An SU(N) antiferromagnet on a strip of six triangles

Each site has one of N colours A, B, …, and Pᵢⱼ swaps two sites. Enclose the lowest eigenvalue E₀ of
  (a) H = 2P₁₂ + 3P₁₃ + 4P₂₃ + 2P₂₄ + 2P₃₄ + 4P₃₅ + 2P₄₅ + 4P₄₆ + 2P₅₆ + 2P₅₇ + 4P₆₇ + 3P₆₈ + 2P₇₈, with N = 3
  (b) H = 2P₁₂ + 2P₁₃ + 3P₂₃ + 2P₂₄ + 3P₃₄ + 2P₃₅ + 3P₄₅ + 2P₄₆ + 3P₅₆ + 4P₅₇ + 3P₆₇ + 4P₆₈ + 3P₇₈, with N = 4
  (c) H = P₁₂ + P₁₃ + P₂₃ + P₂₄ + 3P₃₄ + P₃₅ + 3P₄₅ + P₄₆ + 3P₅₆ + P₅₇ + P₆₇ + P₆₈ + P₇₈, with N = 3

Bounds are rounded outwards (lower ones down, upper ones up). Percentages come from the rounded numbers as printed.

(a) Each swap is ±1, so E₀ ≥ −36. A group of sites is classified by Young diagrams of at most N rows, written by their row lengths. The sum of the swaps of a new site with the group equals the content of the new box, its column minus its row (Jucys and Murphy). Too few colours forbid the lowest contents. The swaps of two new sites with a group add up to their two contents minus their own swap, which must be 1 if their boxes share a row and −1 if they share a column. Split H into the left sides of
  (1/2)(P₁₂ + P₁₃ + P₂₄ + P₃₄) ≥ −1: adding 1 and 4 to {2, 3} gives at least 1 − 2 − 1 from (1, 1), −1 + 0 − 1 from (2)
  P₂₃ + P₂₄ + P₃₅ + P₄₅ ≥ −2: adding 2 and 5 to {3, 4} gives at least 1 − 2 − 1 from (1, 1), −1 + 0 − 1 from (2)
  (1/2)(P₁₂ + P₂₃ + P₂₄) ≥ −1: site 2's box has content at least 1 − N = −2
  (1/2)(P₃₄ + P₃₅ + P₄₆ + P₅₆) ≥ −1: adding 3 and 6 to {4, 5} gives at least 1 − 2 − 1 from (1, 1), −1 + 0 − 1 from (2)
  (3/2)(P₁₃ + P₂₃ + P₃₅) ≥ −3: site 3's box has content at least −2
  P₁₃ + P₂₃ + P₃₄ + P₃₅ ≥ −2: site 3's box has content at least −2
  P₄₅ + P₄₆ + P₅₇ + P₆₇ ≥ −2: adding 4 and 7 to {5, 6} gives at least 1 − 2 − 1 from (1, 1), −1 + 0 − 1 from (2)
  (1/2)(P₅₆ + P₅₇ + P₆₈ + P₇₈) ≥ −1: adding 5 and 8 to {6, 7} gives at least 1 − 2 − 1 from (1, 1), −1 + 0 − 1 from (2)
  (3/2)(P₄₆ + P₆₇ + P₆₈) ≥ −3: site 6's box has content at least −2
  P₄₆ + P₅₆ + P₆₇ + P₆₈ ≥ −2: site 6's box has content at least −2
  (1/2)(P₅₇ + P₆₇ + P₇₈) ≥ −1: site 7's box has content at least −2
  P₁₂ + P₇₈ ≥ −2
The shared terms add up: 1 + 1/2 + 1/2 = 2 for P₁₂, P₇₈, P₅₇; 1/2 + 3/2 + 1 = 3 for P₁₃, P₆₈; 1/2 + 1 + 1/2 = 2 for P₂₄; 1/2 + 1/2 + 1 = 2 for P₃₄, P₅₆; 1 + 1/2 + 3/2 + 1 = 4 for P₂₃, P₃₅; 1 + 1 = 2 for P₄₅; 1/2 + 1 + 3/2 + 1 = 4 for P₄₆; 1 + 3/2 + 1 + 1/2 = 4 for P₆₇. So E₀ ≥ −21.

For an upper bound, take the antisymmetric states of colours ABC on sites 1, 2 and 3; AC on sites 4 and 5; ABC on sites 6, 7 and 8. A swap is −1 within a group, and between groups its mean is the chance that the two colours agree. So ⟨H⟩ = 2·(−1) + 3·(−1) + 4·(−1) + 2·(1/3) + 2·(1/3) + 4·(1/3) + 2·(−1) + 4·(1/3) + 2·(1/3) + 2·(1/3) + 4·(−1) + 3·(−1) + 2·(−1) = −44/3 ≤ −14.6666.

Hence −21 ≤ E₀ ≤ −14.6666, a gap of 24% of the trial energy's depth below the spectrum's mean (at 12). Numerically (uncertified) E₀ ≈ −18.1189, so the upper bound has 55% of the slack.

(b) Each swap is ±1, so E₀ ≥ −36. Split H into the left sides of
  2(P₁₃ + P₂₃ + P₃₄ + P₃₅) ≥ −6: site 3's box has content at least −3
  P₂₄ + P₃₄ + P₄₅ + P₄₆ ≥ −3: site 4's box has content at least −3
  2(P₅₆ + P₅₇ + P₆₈ + P₇₈) ≥ −8: adding 5 and 8 to {6, 7} gives at least −2 − 3 + 1 from (1, 1), −1 + 0 − 1 from (2)
  P₄₆ + P₅₆ + P₆₇ + P₆₈ ≥ −3: site 6's box has content at least −3
  2P₁₂ + P₂₃ + P₂₄ + 2P₄₅ + 2P₅₇ + 2P₆₇ + P₆₈ + P₇₈ ≥ −12
Here 1 + 2 = 3 for P₂₃, P₇₈; 1 + 1 = 2 for P₂₄, P₄₆; 2 + 1 = 3 for P₄₅, P₆₇, P₃₄, P₅₆; 2 + 2 = 4 for P₅₇; 1 + 2 + 1 = 4 for P₆₈. So E₀ ≥ −32.

For an upper bound, take the antisymmetric states of colours ABCD on sites 1, 2, 3 and 4; ABCD on sites 5, 6, 7 and 8. So ⟨H⟩ = 2·(−1) + 2·(−1) + 3·(−1) + 2·(−1) + 3·(−1) + 2·(1/4) + 3·(1/4) + 2·(1/4) + 3·(−1) + 4·(−1) + 3·(−1) + 4·(−1) + 3·(−1) = −109/4 = −27.25.

Hence −32 ≤ E₀ ≤ −27.25, a gap of 13% of the trial energy's depth below the spectrum's mean (at 9).

(c) Each swap is ±1, so E₀ ≥ −19. Split H into the left sides of
  P₁₃ + P₂₃ + P₃₄ ≥ −2: site 3's box has content at least −2
  P₂₄ + P₃₄ + P₄₅ ≥ −2: site 4's box has content at least −2
  P₃₄ + P₄₅ + P₄₆ ≥ −2: site 4's box has content at least −2
  (1/2)(P₅₆ + P₅₇ + P₆₈ + P₇₈) ≥ −1: adding 5 and 8 to {6, 7} gives at least 1 − 2 − 1 from (1, 1), −1 + 0 − 1 from (2)
  P₃₅ + P₄₅ + P₅₆ ≥ −2: site 5's box has content at least −2
  (1/2)(P₅₆ + P₆₇ + P₆₈) ≥ −1: site 6's box has content at least −2
  (1/2)(P₅₇ + P₆₇ + P₇₈) ≥ −1: site 7's box has content at least −2
  P₁₂ + P₅₆ ≥ −2
Here 1 + 1/2 + 1 + 1/2 = 3 for P₅₆; 1 + 1 + 1 = 3 for P₃₄, P₄₅; 1/2 + 1/2 = 1 for P₅₇, P₆₈, P₇₈, P₆₇. So E₀ ≥ −13.

For an upper bound, take the antisymmetric states of colours ABC on sites 1, 2 and 3; ABC on sites 4, 5 and 6; AB on sites 7 and 8. So ⟨H⟩ = −1 − 1 − 1 + 1/3 + 3·(1/3) + 1/3 + 3·(−1) − 1 + 3·(−1) + 1/3 + 1/3 + 1/3 − 1 = −25/3 ≤ −8.3333.

Hence −13 ≤ E₀ ≤ −8.3333, a gap of 32% of the trial energy's depth below the spectrum's mean (at 19/3). Numerically E₀ ≈ −10.0527, so the lower bound has 63% of the slack.